Three qubits, and two modes with transverse coupling

With Pauli matrices X, Y, Z and untruncated oscillators a and b, in units of a's quantum,
H = Z₁ + Z₂ + Z₃ + a†a + 0.5b†b + (0.25(X₁ + X₃) − 0.5X₂)(a + a†) + 0.4X₂(b + b†).
Bound the ground energy E from below, by sums of squares and by constraints on the ground state's moments.

Bounds are rounded outwards (lower ones down, upper ones up). Gaps and percentages come from the printed numbers, unless stated otherwise.

H is real and commutes with Z₁Z₂Z₃(−1)^(a†a + b†b) and the relabelling (3 → 1, 1 → 3). A Ritz state with up to 10 quanta gives E ≤ −3.245036, which is S ≈ 0.245 below the uncoupled level at −3.000. Dropping the squares A†A with A = 0.25(X₁ + X₃) − 0.5X₂ + a and 0.5A†A with A = 0.8X₂ + b leaves −0.695 + Z₁ + Z₂ + Z₃ + 0.25(X₁X₂ + X₂X₃) − 0.125X₁X₃, so E ≥ −3.7331, a gap of 2.0 S.

Any other squares A†A may be dropped too, if what remains acts on the qubits alone. Letting A combine a, a†, b, b† and qubit operators of the same symmetry gives −3.2757, closing 94% of that gap. Further terms in A, the best pair first, with the runners-up in brackets:
Z₂b and Z₂b†: −3.2561, 98% closed (in their place, the pair with Z₁Z₂Z₃b would reach about −3.2579 and that with Z₂a −3.2588).
Z₂a and Z₂a†: −3.2511, 99% closed (in their place, the pair with Z₁Z₂Z₃a would reach about −3.2514 and that with Y₁Z₂Y₃a −3.2539).

Pruned and rounded, such a certificate is H = R + Σ Qᵢⱼvᵢ†vⱼ, with Q positive semidefinite and given by its lower triangle:
v = (X₁ + X₃, i(Y₁ + Y₃), X₂, iY₂, a, a†, Z₂b, Z₂b†),
Q = [0.264; −0.247, 0.242; 0, −0.016, 0.57; −0.007, 0, −0.5, 0.534; 0.172, −0.087, −0.378, 0.139, 0.913; 0.078, −0.087, −0.122, 0.139, 0, 0.087; 0.002, −0.008, −0.13, 0.265, −0.059, 0.02, 0.44; −0.002, −0.008, −0.13, 0.135, −0.02, 0.059, 0, 0.06].
Expanding reproduces H's terms with oscillators, for example:
X₁a: 0.172 + 0.078 = 0.25
X₂a: −0.378 − 0.122 = −0.5
X₂b: 0.265 + 0.135 = 0.4
a†a: 0.913 + 0.087 = 1
b†b: 0.44 + 0.06 = 0.5
iY₁a: 0.087 − 0.087 = 0
iY₂a: −0.139 + 0.139 = 0
iY₂b: 0.13 − 0.13 = 0
X₁Z₂b: 0.002 − 0.002 = 0
iY₁Z₂b: 0.008 − 0.008 = 0
What remains is R = −2.263 + 0.506(Z₁ + Z₃) − 0.528X₁X₃ − 0.484Y₁Y₃, whose lowest eigenvalue gives E ≥ −3.276. This short version closes 94% of the first gap.

Allowing every A that is linear in the oscillators is the same as minimizing ⟨H⟩ over moments of degree 2 with all ⟨A†A⟩ ≥ 0, and gives −3.2465. An eigenstate also has ⟨[H, O]⟩ = 0, which that optimum violates. Of the most violated cases, these four gain most, with shares from unrounded bounds:
[H, X₁X₂b²] = −0.8X₁b − X₁X₂b² + 2i(X₁Y₂b² + Y₁X₂b²) has the mean −0.096. Imposed alone, it closes 38% of what is left.
[H, X₁b] = −0.4X₁X₂ − 0.5X₁b + 2iY₁b has the mean 0.018. Imposed alone, it closes 20% of what is left.
[H, X₁Z₂b] = −0.4iX₁Y₂ − 0.5X₁Z₂b + 2iY₁Z₂b + i(X₁Y₂ab + X₁Y₂a†b) − 0.8i(X₁Y₂b² + X₁Y₂b†b) has the mean 0.025. Imposed alone, it closes 20% of what is left.
[H, X₁Z₂Z₃b] = −0.4iX₁Y₂Z₃ − 0.5X₁Z₂Z₃b + 2iY₁Z₂Z₃b + i(X₁Y₂Z₃ab + X₁Y₂Z₃a†b) − 0.5i(X₁Z₂Y₃ab + X₁Z₂Y₃a†b) − 0.8i(X₁Y₂Z₃b² + X₁Y₂Z₃b†b) has the mean −0.024. Imposed alone, it closes 19% of what is left.
A ground state has ⟨O†[H, O]⟩ ≥ 0 as well, since O cannot lower its energy. The cases that limit the fourth moments are
O = a²: ⟨0.5(X₁a†²a + X₃a†²a) − X₂a†²a + 2a†²a²⟩ ≤ 0.
O = ab: ⟨0.4X₂a†b†a + 0.25(X₁a†b†b + X₃a†b†b) − 0.5X₂a†b†b + 1.5a†b†ab⟩ ≤ 0.
O = b²: ⟨0.8X₂b†²b + b†²b²⟩ ≤ 0.

In the table O runs over the products whose commutator fits the degree, and ⟨Oᵢ†[H, Oⱼ]⟩ is a positive matrix. A row keeps the bound from a subset of its constraints if that came out higher.
constraints | moments | lower bound | gap/S | time
degree 2: squares | 161 | −3.2465 | 0.0060 | 60 ms
and [H, O] | 161 | −3.24522 | 7.5e-4 | 60 ms
and O†[H, O] | 161 | −3.24522* | 7.5e-4 | 0.4 s
degree 4: squares alone | 723 | −3.2465 | 0.0060 | 2 s
and O†[H, O] for O = a², ab, b² | 723 | −3.245117 | 3.3e-4 | 2 s
and [H, O] | 723 | −3.245051 | 6.1e-5 | 2 s
and O†[H, O] | 723 | −3.245051* | 6.1e-5 | 30 s
*Proved, but the solver was too inaccurate to tell whether these constraints give more.
Squares of degree 4 alone gain nothing, as their quartic terms cannot cancel. The solver's residuals are bounded with the ground state's ‖aᵏψ‖ ≤ 1 and ‖bᵏψ‖ ≤ 0.8ᵏ, which follow from taking those powers for O. Maximizing ⟨H⟩ under the last row's constraints gives E ≤ −3.2432 with no trial state.

With ⟨H⟩ held below the Ritz bound, the sixth row encloses these moments of the equal mixture of ground states:
moment | first row's optimum (uncertified) | proved
⟨Z₁⟩ | −0.971 | [−0.9707, −0.9706]
⟨Z₂⟩ | −0.823 | [−0.8291, −0.8289]
⟨X₁a⟩ | −0.152 | [−0.1543, −0.1541]
⟨X₂a⟩ | 0.293 | [0.2881, 0.2883]
⟨X₂b⟩ | −0.293 | [−0.2760, −0.2758]
⟨a²⟩ | 0.223 | [0.2211, 0.2213]
⟨a†a⟩ | 0.136 | [0.1335, 0.1337]
⟨b†b⟩ | 0.126 | [0.1095, 0.1097]